Quantum bond vibrations in a C₂₀H₁₄ skeleton with one five-membered ring and three seven-membered rings

In a Su–Schrieffer–Heeger model without Coulomb terms, 20 π electrons in all, each of spin ½, move on 20 carbon atoms, bonded along 1–2–3–4–5–6–7–1, 3–10–9–8–4, 8–15–16–17–18–19–20–14–15, 9–11–12–13–14. The one-electron matrix h has −t on each of the 23 bonds, and each t is the coordinate of its own untruncated oscillator, with the potential (t − 1)²/κ and the quantum ω. In units of an unstrained bond's hopping, κ = 1 and ω = 0.2. Enclose the ground energy E, counted from the free oscillators' zero-point energy.

Bounds are rounded outwards (lower ones down, upper ones up), and both terms of a bond's energy are rounded so as to lower it. The tables' gaps come from the printed numbers.

At t = 1, det(x + h) = (x³ + x² − 2x − 1)(x¹⁷ − x¹⁶ − 20x¹⁵ + 19x¹⁴ + 161x¹³ − 145x¹² − 671x¹¹ + 564x¹⁰ + 1554x⁹ − 1171x⁸ − 2009x⁷ + 1245x⁶ + 1400x⁵ − 601x⁴ − 471x³ + 97x² + 52x − 1). The occupied Hückel levels are −2.512, −2.126, −1.793, −1.596, −1.462, −1.297, −1.247, −0.931, −0.485, −0.019, which before rounding give −26.932. A Lewis structure that doubles 1–7, 2–3, 4–8, 5–6, 9–10, 11–12, 13–14, 15–16, 17–18, 19–20, at t = 2, gives E ≤ −10·3 = −30.

At any geometry the electrons' energy is at least −tr|X|, with X = h − μ, and tr|X| ≤ tr(A + XA⁻¹X)/2 for every matrix A > 0. That is quadratic in the t's, so H lies above a set of softened harmonic oscillators. For μ = 0 and a diagonal A, each atom adds −A/2. A bond gains −ct², with c the mean of 1/A on its two atoms, and its ground energy is −c/(1 − κc) + (ω/2)(√(1 − κc) − 1).
A = 2.5, as in McClelland's bound, gives E ≥ −20·1.25 − 23(0.6667 + 0.0226) = −40.8539. Better, take A = 2.4 on the 14 atoms with two bonds and 2.8 on the six atoms with three bonds:
ten bonds of type 2–2: c = 5/12, 1 − κc = 7/12, energy −0.7143 − 0.0237
eight bonds of type 2–3: c = 65/168, 1 − κc = 103/168, energy −0.6311 − 0.0217
five bonds of type 3–3: c = 5/14, 1 − κc = 9/14, energy −0.5556 − 0.0199
So E ≥ −(14·2.4 + 6·2.8)/2 − 10·0.738 − 8·0.6528 − 5·0.5755 = −40.6799.

From above, relaxing the bonds to t = 1 + κp, with p the bond order, moves the levels to −3.86, −3.36, −2.89, −2.59, −2.37, −2.07, −2.05, −1.42, −0.83, −0.23, at an elastic cost of 8.301. From the unrounded levels, that determinant gives E ≤ −35.041, and mixing in states with one phonon and one electron–hole pair gives E ≤ −35.236 (40 ms). The unrounded levels' HOMO–LUMO gap goes from 0.376 to 0.831. The tables give upper minus lower bound relative to the upper bound's gain over Hückel, here 8.304. The choice A = |X|, with μ at the Fermi level, makes the inequality exact at one geometry. At the relaxed one its diagonal is 2.15, 2.02, 2.41, 2.37, 2.04, 2.14, 2.06, 2.31, 2.41, 2.04, 2.05, 2.16, 2.01, 2.39, 2.37, 2.01, 2.14, 2.07, 2.14, 2.07. The first two rows are worked above, and the last bound is a separate certificate with a full matrix A.
A | E ≥ | gap
a number | −40.8539 | 68%
by number of bonds | −40.6799 | 66%
|X| with every t ≈ 1.58 | no bound: the oscillators are unstable | undefined
|X| at the relaxed geometry | no bound: the oscillators are unstable | undefined
optimized (30 ms) | −36.091 | 10%

The optimized A leaves frequencies of 0.31 to 0.80 times ω. Against the determinant it loses 1.050, 11% of that in the potential's minimum and 89% in zero-point energy, while the phonon admixture gains 0.195. Uncertified:
bonds | Hückel p | relaxed t | mean t in the lower bound
1–2 | 0.67 | 1.64 | 1.68
1–7 | 0.63 | 1.66 | 1.60
2–3 | 0.57 | 1.61 | 1.53
3–4 | 0.43 | 1.37 | 1.40
3–10 | 0.60 | 1.58 | 1.60
4–5 | 0.58 | 1.57 | 1.56
4–8 | 0.55 | 1.60 | 1.55
5–6 | 0.67 | 1.69 | 1.65
6–7 | 0.63 | 1.61 | 1.62
8–9 | 0.48 | 1.52 | 1.46
8–15 | 0.48 | 1.38 | 1.46
9–10 | 0.61 | 1.66 | 1.60
9–11 | 0.51 | 1.39 | 1.48
11–12 | 0.69 | 1.83 | 1.70
12–13 | 0.62 | 1.45 | 1.57
13–14 | 0.58 | 1.76 | 1.61
14–15 | 0.48 | 1.39 | 1.43
14–20 | 0.52 | 1.38 | 1.48
15–16 | 0.60 | 1.75 | 1.60
16–17 | 0.63 | 1.47 | 1.60
17–18 | 0.66 | 1.81 | 1.66
18–19 | 0.59 | 1.42 | 1.55
19–20 | 0.70 | 1.84 | 1.71

one change | range of relaxed t | E ≥, relaxed A | E ≥, optimized A | E ≤ | gap
ω = 0.03 | as above | unstable | −35.228 | −35.074 | 1.9%
ω = 0.3 | as above | unstable | −36.544 | −35.317 | 15%
ω = 0.5 | as above | unstable | −37.378 | −35.460 | 22%
ω = 1 | as above | unstable | −39.230 | −35.742 | 40%
κ = 0.1 | 1.04 to 1.07 | −27.887 | −27.880 | −27.765 | 14%
κ = 0.2 | 1.08 to 1.14 | −28.836 | −28.815 | −28.596 | 13%
κ = 0.3 | 1.12 to 1.22 | −29.780 | −29.741 | −29.424 | 13%
κ = 1.2 | 1.42 to 2.04 | unstable | −37.893 | −36.923 | 9.7%
κ = 1.5 | 1.48 to 2.33 | unstable | −40.605 | −39.482 | 8.9%